Moment hierarchy for the spin-1/2 Heisenberg model on the stacked honeycomb lattice, J = (−1, 0.8)

Spins 1/2 sit on the infinite stacked honeycomb lattice (identical layers directly above each other). Its 3D cell has two sites (A1, A2), and A2(−1,0,0) is A2 shifted by (−1,0,0) cells. Each cell's five bonds form two symmetry classes:
class 1, J₁ = −1: A1–A2, A1–A2(−1,0,0), A1–A2(0,−1,0) (in a layer, making sheets)
class 2, J₂ = 0.8: A1–A1(0,0,1), A2–A2(0,0,1) (between layers, making chains)
H = Σ J Sᵢ·Sⱼ counts each bond once, with ħ = 1. Bound the ground-state energy per site, e.

Bounds and proved ranges are rounded outwards (lower ends down, upper ends up), and a tiny safety margin can shift even round values. Gaps and percentages come from the printed numbers.

Let c₁, c₂ be the means of ⟨S·S⟩ over each class. Then e = −1.5 c₁ + 0.8 c₂. Adding angular momenta shows −c₁ ≥ −1/4 on a bond and 2c₂ ≥ −1 on a two-arm star (A1, A1(0,0,1), A1(0,0,−1)). Multiplying by 1.5 and 0.4 and summing gives e ≥ −0.7750.

Any state bounds e from above. These repeat a unit along the given cell vectors, perhaps with commuting or disjoint gates on top, so that interval arithmetic can evaluate them on the infinite lattice.
optimized unit | repeated by | e ≤
four unentangled spins | (1,0,0) (0,1,0) (0,0,2) | −0.575 + 10⁻⁶
four spins with 10 commuting gates exp(−iθSᶻSᶻ), one a bond, in local axes | (1,0,0) (0,1,0) (0,0,2) | −0.6159
one 16-site and one 4-site cluster | (2,−1,−2) (1,0,2) (1,−2,0) | −0.6116
one 16-site cluster joined by four 4-site gates | (1,0,2) (1,0,−2) (1,−2,0) | −0.6203

The matrix ⟨P†Q⟩ over any list of operators is positive semidefinite in every state. A ground state averaged over symmetries keeps its energy, so entries can be equated under translations and 24 point operations, and many vanish or coincide by spin symmetries and time reversal. Optimizing over the remaining entries, or moments, is a semidefinite program, whose dual certificate is verified in interval arithmetic. The list is centred on A1, with 1 included, and reach is the sum of an operator's sites' distances from the centre, in bonds. For example, with A1, A2, A1(0,0,1) as sites 0 to 2, the matrix's real part, summed over components, includes
P \ Q | S₀ | S₁ | S₂ | iS₀×S₁ | iS₀×S₂
S₀ | 3/4 | c₁ | c₂ | −c₁ | −c₂
S₁ | c₁ | 3/4 | ⟨S₁·S₂⟩ | c₁ | 0
S₂ | c₂ | ⟨S₁·S₂⟩ | 3/4 | 0 | c₂
iS₀×S₁ | −c₁ | c₁ | 0 | 3/8 − (1/2)c₁ | (1/2)⟨S₁·S₂⟩
iS₀×S₂ | −c₂ | 0 | c₂ | (1/2)⟨S₁·S₂⟩ | 3/8 − (1/2)c₂

rung | operators added (how many) | moments | e ≥ | relative gap to −0.6203 | uncertified c₁, c₂ | seconds
1 | Sᵢ to reach 1 (6) | 5 | −1.7251 | 178% | 0.75, −0.75 | <0.1
2 | Sᵢ to reach 4 (99) | 74 | −1.7251 | 178% | 0.75, −0.75 | <0.1
3 | Sᵢ·Sⱼ on bonds to reach 7 (170) | 267 | −0.7927 | 28% | 0.24, −0.54 | 0.7
4 | Sᵢ×Sⱼ on bonds to reach 5 (75) | 432 | −0.6619 | 6.7% | 0.23, −0.39 | 1
5 | rank-2 SᵢSⱼ on bonds to reach 5 (75) | 432 | −0.6619 | 6.7% | 0.23, −0.39 | 1
6 | products of spins two steps apart to reach 2 (72) | 823 | −0.6435 | 3.7% | 0.23, −0.37 | 2
7 | three-spin products to reach 2 (40) | 1015 | −0.6405 | 3.3% | 0.23, −0.37 | 4
8 | Sᵢ to reach 5 (176); Sᵢ·Sⱼ on bonds to reach 9 (325); Sᵢ×Sⱼ on bonds to reach 7 (170); rank-2 SᵢSⱼ on bonds to reach 9 (325); three-spin products to reach 4 (144) | 3074 | −0.6363 | 2.6% | 0.23, −0.37 | 43
Rank 2 is the symmetric traceless part of the tensor product, and pairs two steps apart get all three products. Three-spin products live on connected triples, as Sᵢ(Sⱼ·Sₖ) and Sᵢ·(Sⱼ×Sₖ). The levels of a two-arm star require 2c₂ ≥ −1, but rungs 1, 2 and 3 have −1.50, −1.50 and −1.08. Rung 4 has −0.78.

Starting from rung 7's −0.6405, each group of operators is either dropped or extended by one shell, and the extensions' gains were used to choose rung 8:
operators | e ≥ if dropped | next reach (how many) | moments | e ≥ if extended
Sᵢ | −0.6555 | 5 (176) | 1300 | −0.6391
Sᵢ·Sⱼ on bonds | −0.6406 | 9 (325) | 1340 | −0.6405
Sᵢ×Sⱼ on bonds | −0.6486 | 7 (170) | 1426 | −0.6389
rank-2 SᵢSⱼ on bonds | −0.6405 | 7 (170) | 1426 | −0.6405
products of spins two steps apart | −0.6504 | 4 (321) | 1917 | −0.6386
three-spin products | −0.6435 | 3 (120) | 1178 | −0.6389
Dropping Sᵢ costs most, 0.015 or 74% of that rung's gap. Of the extensions that were run, that of products of spins two steps apart gains most, 0.0019 or 9.4% of that rung's gap. Adding Sᵢ·Sⱼ on bonds gained 0.9324 at first, but only 0.0001 of that is lost by dropping them now.

Rung 8 raises the −0.7750 worked out above to −0.6363, with a separate certificate that isn't printed. So −0.6363 ≤ e ≤ −0.6203, which is 0.0453 to 0.0613 below the unentangled state's −0.575. Quantum Monte Carlo on 864 sites at temperature 1/40 gives an uncertified −0.6275 ± 0.0001, 55% of the way from the lower bound to the upper. Minimizing and maximizing a mean under rung 7 and e ≤ −0.6203 bounds it too.
symmetry-averaged mean | rung 8, uncertified | best trial state | proved range
c₁ | 0.229 | 0.229 | 0.191 to 0.248
c₂ | −0.366 | −0.347 | −0.417 to −0.312
S·S on A1–A2(0,0,1) (2 steps) | −0.252 | not run | −0.288 to −0.199
S·S on A1–A1(1,0,0) (2 steps) | 0.218 | not run | 0.147 to 0.247
S·S on A1–A2(1,−1,0) (3 steps) | 0.217 | not run | ≥ 0.096
S·S on A1–A1(1,0,1) (3 steps) | −0.229 | not run | −0.275 to −0.147
S·S on A1–A2(1,−1,1) (4 steps) | −0.225 | not run | not run

At other values of J₂, rung 7 and a state with commuting gates, its repeating unit and angles chosen afresh for each row, give these bounds, beside the rung's uncertified means:
J₂ | e ≥ | e ≤ | relative gap | c₁ | c₂ | S·S on A1–A2(0,0,1)
0.2 | −0.4331 | −0.4281 | 1.2% | 0.25 | −0.31 | −0.27
0.4 | −0.4984 | −0.4866 | 2.4% | 0.24 | −0.34 | −0.27
0.6 | −0.5679 | −0.5495 | 3.3% | 0.24 | −0.36 | −0.26
1 | −0.7159 | −0.6851 | 4.5% | 0.22 | −0.38 | −0.24
1.2 | −0.7936 | −0.7564 | 4.9% | 0.21 | −0.39 | −0.23
1.6 | −0.9546 | −0.9037 | 5.6% | 0.20 | −0.41 | −0.22